16 pairs in 24 levels of a triaxial oscillator, with repulsive pairing

A grain has 24 twofold levels at ε₁, …, ε₂₄ = 0, 0.9, 2.6, 6, 6.8, 7.7, 7.7, 8.5, 9.4, 10.2, 11.1, 12.8, 14.5, 15.3, 16.2, 16.2, 17, 17.9, 17.9, 18.7, 19.6, 20.4, 21.3, 23. With b_i† creating a pair in level i and n_i = b_i†b_i = 0 or 1, H = Σ 2ε_i n_i − Σ G_ij b_i†b_j, where G_ij = −3 for all i and j. Bound the lowest energy E of 32 electrons that are all paired (735,471 states).

After allowing for any numerical error, bounds are rounded outwards (lower ones down, upper ones up). Gaps come from the printed numbers.

The best single filling of 16 levels gives E ≤ 291.8 + 48 = 339.8. Second-order perturbation theory lowers that by 3²/1.6 + 3²/1.6 + 3²/3.4 + 3²/3.4 + … (128 terms) ≈ 91.675, to 248.125, which the bounds below show to be under E. ⟨H⟩ is linear in the positive matrix P_ij = ⟨b_i†b_j⟩ of trace 16, and a single pair's energies are ≥ 0.45, 2.55, 6.03, 12.37, 14.00, …, so E ≥ 16·0.45 = 7.20. Yang's cap of 16·9/24 = 6 on P's eigenvalues gives E ≥ 6·0.45 + 6·2.55 + 4·6.03 ≥ 42.12.

Projected BCS gives E ≤ 325.316, a gain of 14.484 on the single filling, and gaps are shares of that. Minimizing ⟨H⟩ under more and more conditions that every state obeys (⪰ 0 marks a Gram matrix) gives lower bounds:
(1) P ⪰ 0, ⟨n_i⟩ ≤ 1 and Σ⟨n_i⟩ = 16 (300 moments, 0.1 s): E ≥ 291.799, gap 231%. This optimum has |P(15,16)| = 0.56, above √((1 − ⟨n₁₅⟩)(1 − ⟨n₁₆⟩)) = √((1 − 1.00)(1 − 1.00)), which (2) forbids.
(2) Holes, ⟨b_i b_j†⟩ ⪰ 0 (300 moments, 0.1 s): E ≥ 323.180, gap 15%.
(3) Positive density matrices for all 276 sets of two levels (576 moments, 0.9 s): E ≥ 323.180, no gain to these digits.
(4) ⟨n_i n_j⟩ ⪰ 0 and Σ_j ⟨n_i n_j⟩ = 16⟨n_i⟩ (576 moments, 1 s): E ≥ 323.185, gap 15%. This optimum violates (5), with the eigenvalue −0.013 at k = 17.
(5) The 48 matrices ⟨m b_i†b_j + (1 − m) b_j b_i†⟩ ⪰ 0, with m = n_k or 1 − n_k and i, j ≠ k (576 moments, 2 s): E ≥ 323.185, no gain to these digits.
At (5), dropping (2) gives 322.762, (3) gives 323.180 and (4) gives 323.180.

Some of the moments at some of these optima (uncertified), beside the trial states':
optimum | (1) | (2) | (4) | projected BCS
⟨n₁⟩ | 1.00 | 1.00 | 1.00 | 1.00
⟨n₁₃⟩ | 1.00 | 0.96 | 0.96 | 0.98
⟨n₁₄⟩ | 1.00 | 0.95 | 0.95 | 0.98
⟨n₁₅⟩ | 1.00 | 0.92 | 0.92 | 0.97
⟨n₁₆⟩ | 1.00 | 0.92 | 0.92 | 0.97
⟨n₁₇⟩ | 0.00 | 0.10 | 0.11 | 0.03
⟨n₁₈⟩ | 0.00 | 0.06 | 0.06 | 0.03
⟨n₁₉⟩ | 0.00 | 0.06 | 0.06 | 0.03
⟨n₂₀⟩ | 0.00 | 0.05 | 0.05 | 0.03
⟨n₂₄⟩ | 0.00 | 0.03 | 0.03 | 0.02
P(16,1) | 0.11 | 0.02 | 0.02 | 0.01
P(16,15) | −0.56 | 0.08 | 0.08 | 0.03
P(16,17) | 0.00 | −0.19 | −0.21 | −0.07
P(16,18) | 0.00 | −0.13 | −0.13 | −0.06
P(16,24) | 0.00 | −0.05 | −0.05 | −0.05
P's top eigenvalue | 2.02 | 1.65 | 1.65 | 1.37

In all, E is 323.185 to 325.316, with the lower bound from step (4), whose own certificate isn't printed. Other sectors are bounded by separate runs of step (5) and of the trial states. A single electron added to level 17 blocks it and brings ε = 17, for an energy of 342.235 to 343.869, while 16 pairs have 323.185 to 325.316 and 17 have 361.511 to 363.327. The first minus the mean of the other two, an odd–even difference, is −2.087 to 1.521, of undecided sign.